Sums of squares for the gap of a 6-state chain with a matrix-product ground state

On an infinite chain with the states |0⟩, |1⟩, |2⟩, |3⟩, |4⟩, |5⟩, Ω has amplitudes ⋯A(s₁)A(s₂)⋯, where
A(0) = [[0,0,1], [0,0,0], [0,0,0]]
A(1) = [[2,0,0], [0,0,0], [0,0,1]]
A(2) = [[0,0,0], [0,0,0], [0,1,0]]
A(3) = [[0,0,0], [1,0,0], [0,0,0]]
A(4) = [[0,0,0], [0,2,0], [0,0,0]]
A(5) = [[0,1,0], [0,0,1], [2,0,0]]
In H = Σhᵢ, each h projects 2 adjacent sites on the kernel of their density matrix in Ω. Bound the bulk gap Δ.

All bounds are rounded outwards (lower ones down, upper ones up). The percentage width comes from the printed bounds.

The entries of A(s₁)A(s₂) give the 2-site states that occur in Ω:
(1,1): 2|05⟩ + 4|11⟩ + |53⟩
(1,2): |02⟩ + 2|15⟩ + 2|54⟩
(1,3): |01⟩ + 2|10⟩ + |55⟩
(2,1): 2|31⟩ + 2|43⟩ + 2|55⟩
(2,2): |35⟩ + 4|44⟩ + |52⟩
(2,3): |30⟩ + 2|45⟩ + |51⟩
(3,1): 2|15⟩ + |23⟩ + 4|51⟩
(3,2): |12⟩ + 2|24⟩ + 2|55⟩
(3,3): |11⟩ + |25⟩ + 2|50⟩
They span 9 of 36 dimensions. Products of length 2 span all 3×3 matrices and 3 sites have exactly 9 zero-energy states. So on any longer stretch those differ only by their end indices, and Ω is the infinite chain's only one. The range of h, split into the parts P that it does not mix, is the orthogonal complement, spanned by these vectors:
P₁: |00⟩; |03⟩; |04⟩; |13⟩; |14⟩; |20⟩; |21⟩; |22⟩; |32⟩; |33⟩; |34⟩; |40⟩; |41⟩; |42⟩
P₂: |31⟩ − |43⟩; |01⟩ + |24⟩ + |31⟩ − |55⟩; |01⟩ − |10⟩ − |24⟩ − |31⟩ + |55⟩; 2|12⟩ − |24⟩
P₃: 2|02⟩ − |54⟩; 2|30⟩ − |45⟩; |15⟩ − 2|23⟩ − |54⟩; |15⟩ + 2|23⟩ + |30⟩ − |51⟩ − |54⟩
P₄: |05⟩ − 2|53⟩; 2|25⟩ − |50⟩; 2|05⟩ − |11⟩ + |25⟩
P₅: |35⟩ − |52⟩; 2|35⟩ − |44⟩ + 2|52⟩

The transfer map E(X) = ΣA(s)XA(s)ᵀ is [[4,1,1], [1,4,1], [4,1,1]] on X₁₁,X₂₂,X₃₃ and [[0,1,0], [0,0,2], [2,0,2]] on X₁₂,X₂₃,X₃₁ (likewise transposed). From x(x − 3)(x − 6)(x³ − 2x² − 4)² = 0 its top eigenvalue is λ = 6, with left eigenvector L = diag(3, 2, 1) and right R = diag(1, 1, 1). The next in modulus is 3, so the correlation length is 1.44.

One site has density matrix [[3,0,0,0,0,0], [0,13,0,0,0,0], [0,0,1,0,0,0], [0,0,0,2,0,0], [0,0,0,0,8,0], [0,0,0,0,0,9]]/36. A single mode Σₓe^(ikx)(Oₓ − ⟨O⟩)Ω is orthogonal to Ω, so Δ is at most its energy f/S, where f and S are the Fourier sums over all x of ⟨O₀†HOₓ⟩ and of the connected Cₓ = ⟨O₀†Oₓ⟩. The 9 best distinct bounds from the |s⟩⟨t|, with k the best multiple of π/2 or π/3 for each O:
O | ⟨O⟩ | C₀, C₁, C₂ | f | k | S | Δ ≤
|0⟩⟨1| | 0 | 13/36, 1/36, 1/108 | 0.4260 − 0.1006 cos k | 0 | 563/1260 | 0.729
|1⟩⟨0| | 0 | 1/12, 1/36, 1/108 | 0.0631 + (5/396) cos k | 0 | 71/420 | 0.448
|1⟩⟨1| | 13/36 | 299/1296, 125/1296, 13/324 | 0.2045 + 0.06610 cos k | 0 | 757/1296 | 0.464
|1⟩⟨5| | 0 | 1/4, 1/27, 11/648 | 0.255 − 0.0128 cos k | 0 | 71/180 | 0.615
|4⟩⟨4| | 2/9 | 14/81, 8/81, 4/81 | 0.100 + (8/243) cos k | 0 | 46/81 | 0.235
|5⟩⟨0| | 0 | 1/12, 0, 0 | 0.0805 − (50/4023) cos k | 0 | 37/420 | 0.773
|5⟩⟨1| | 0 | 13/36, 1/27, 11/648 | 0.2722 − 0.06379 cos k | 0 | 91/180 | 0.413
|5⟩⟨3| | 0 | 1/18, 0, 0 | 0.02957 − (58/12069) cos k | 0 | 37/630 | 0.422
|5⟩⟨4| | 0 | 2/9, 0, 0 | 0.1957 − 0.02121 cos k | 0 | 74/315 | 0.743
Optimizing a plane wave of one tensor B that replaces the A's on 1, 2 sites (45, 270 parameters, 0.3 s) gives Δ ≤ 0.161, 0.152 at k = 0.

Lower bounds. Let εₘ be the least nonzero level of m consecutive terms with open ends. Terms more than 1 apart commute, so their products are ≥ 0, and ‖h‖ ≤ 1. Squaring the block and adding its translates, as Knabe did, then gives Δ ≥ (mεₘ − 1)/(m − 1), which no length below makes positive. More flexibly, a semidefinite program makes Σᵢⱼhᵢhⱼ/(m − |i − j|) − γΣhᵢ/m + Y⊗1 − 1⊗Y ≥ 0 on the block, where Y acts on the excited states of m − 1 terms, within each class of strings that they connect. Over all translates Y cancels and only distant products are missing, so H² ≥ γH and Δ ≥ γ.
m | largest matrix | εₘ ≥ | unknowns in Y | γ | seconds
2 | 58 | 0.1367 | 43 | fails (≈ −0.26) | 0.2
3 | 393 | 0.1462 | 4513 | 0.119 | 44

What mattered at m = 3. Each version of that inequality is limited by a worst block state (uncertified), whose products at distance 0, 1, … add up to about the best γ, in units of its energy. With Y = 0 it has 22, 52, 26% of its energy on successive terms, whereas Y forces equal shares.
version | % of its energy in the leading parts of h | products by distance | γ
Y = 0 | P₂: 32, P₃: 32, P₁: 25, P₄: 9, the rest: 2 | 1.000, −1.292, 0.043 | none
no products beyond distance 1 | P₃: 30, P₂: 27, P₁: 23, P₄: 14, the rest: 6 | 1.000, −1.062 | none
full | P₂: 33, P₃: 27, P₁: 19, P₄: 12, the rest: 9 | 1.000, −0.929, 0.048 | 0.119
The best trial state puts 3, 35, 34, 16, 12% of its energy in P₁, P₂, P₃, P₄, P₅.

So 0.119 ≤ Δ ≤ 0.152, a width of 22% of the upper bound. A ring of 5 sites has gap 0.144 (uncertified).